Sharing out the kinetic energy in H₉⁸⁺ as an octagonal pyramid

Nuclei 1–8 (charge 1) are at height z = 0, 1.04 from the z axis, at azimuths 0°, 45°, …, 315°; nucleus 9 (charge 1) is at (0,0,0.96). They are held fixed. An electron in ℝ³, at distances r₁, …, r₉ from them, has H = −½Δ − 1/r₁ − … − 1/r₉ in atomic units. How well do fragments of fewer than 9 nuclei bound its ground energy E from below?

Bounds are rounded outwards (lower ones down, upper ones up). Gaps, and the percentages of them closed, come from the printed bounds.

The point group C₈v makes the sites within {1–8} equivalent. The distances are
site | to 1–8 | to 9
1 | 0.796 (×2), 1.47 (×2), 1.92 (×2), 2.08 | 1.42
9 | 1.42 (×8) | –

If H is an average of Hamiltonians with charges on fewer sites, E is at least the average of their ground energies, since H's ground state is a trial state for each of these fragments. If each fragment's weight is shared among its images under C₈v, it's enough to match the total charges 8 on {1–8} and 1 on {9}. Single atoms do best with charge 9 each and the weights 8/9 and 1/9, which gives E ≥ −40.5. For more sites, a search with linear programs picks weights, and charges in steps of 0.5. Beyond pairs it skips some sets of sites, favouring the most spread out. Pairs are certified in spheroidal coordinates, larger fragments by Birman–Schwinger.

With nearest-neighbour pairs:
−½Δ − 4.5/r₁ − 4.5/r₂ (sites 0.796 apart) ≥ −16.96, weight 7/9
−½Δ − 4.5/r₁ − 4.5/r₉ (sites 1.42 apart) ≥ −13.49, weight 2/9
The charges add up: (7/9)(9) + (2/9)(4.5) = 8 on {1–8}; (2/9)(4.5) = 1 on {9}. So E ≥ −(7/9)(16.96) − (2/9)(13.49) ≥ −16.19.

With all pairs:
−½Δ − 4.5/r₁ − 4.5/r₅ (sites 2.08 apart) ≥ −12.31, weight 7/9
−½Δ − 4.5/r₁ − 4.5/r₉ (sites 1.42 apart) ≥ −13.49, weight 2/9
The charges add up: (7/9)(9) + (2/9)(4.5) = 8 on {1–8}; (2/9)(4.5) = 1 on {9}. So E ≥ −(7/9)(12.31) − (2/9)(13.49) ≥ −12.58.

With triples:
−½Δ − 3/r₁ − 3/r₃ − 3/r₆ (sites 1.47, 1.92, 1.92 apart) ≥ −8.52, weight 5/8
−½Δ − 3/r₁ − 3/r₅ − 2.5/r₉ (sites 2.08, 1.42, 1.42 apart) ≥ −8.16, weight 1/4
−½Δ − 3.5/r₁ − 3.5/r₅ − 3/r₉ ≥ −10.30, weight 1/8
The charges add up: (5/8)(9) + (1/4)(6) + (1/8)(7) = 8 on {1–8}; (1/4)(2.5) + (1/8)(3) = 1 on {9}. So E ≥ −(5/8)(8.52) − (1/4)(8.16) − (1/8)(10.30) ≥ −8.66.

With quadruples:
−½Δ − 2/r₁ − 2/r₃ − 2/r₅ − 2/r₇ (sites 1.47, 2.08, 1.47, 1.47, 2.08, 1.47 apart) ≥ −6.48, weight 1/8
−½Δ − 2.5/r₁ − 2.5/r₃ − 2.5/r₅ − 2.5/r₇ ≥ −8.58, weight 3/8
−½Δ − 2/r₁ − 2/r₃ − 2.5/r₆ − 2/r₉ (sites 1.47, 1.92, 1.42, 1.92, 1.42, 1.42 apart) ≥ −7.29, weight 1/2
The charges add up: (1/8)(8) + (3/8)(10) + (1/2)(6.5) = 8 on {1–8}; (1/2)(2) = 1 on {9}. So E ≥ −(1/8)(6.48) − (3/8)(8.58) − (1/2)(7.29) ≥ −7.68.

All 9 nuclei together, with 17 Sturmian shells each, give −7.1911 ≤ E ≤ −7.1893 in 2.9 s. Gaps are measured from −7.1893.
fragments | site sets tried | lower | gap/(−E) | previous gap closed | added time
atoms | 2 | −40.5 | 463% | – | –
nearest-neighbour pairs | 2 | −16.19 | 125% | 73% | 0.1 s
all pairs | 5 | −12.58 | 75% | 40% | 0.2 s
triples | 5 | −8.66 | 20% | 73% | 15 s
quadruples | 5 | −7.68 | 6.8% | 67% | 18 s

By weight, the chosen pairs are 1.93 apart, against 1.48 over all 36 pairs. Searching again without one pair and its equivalents takes −12.58 to −14.44 for {1,9} and −12.72 for {1,5}. The pair bound lets each fragment choose its own state, with these uncertified moments:
state | ⟨−½Δ⟩ | ⟨1/r⟩ at 1–8 | ⟨1/r⟩ at 9
{1,5}, charges 4.5, 4.5 | 10.0 | 2.48 | –
{1,9}, charges 4.5, 4.5 | 9.42 | 2.55 | 2.55
all 9 | 1.4 | 0.946 | 0.981
On average they pay 9.87 of kinetic energy for 22.5 of attraction, where the real state pays 1.4 for 8.6.

The nuclei repel by at least 27.22, so the −16.19 from nearest-neighbour pairs, unlike the atoms' bound, puts this geometry above −0.5, the energy of hydrogen and 8 distant bare nuclei.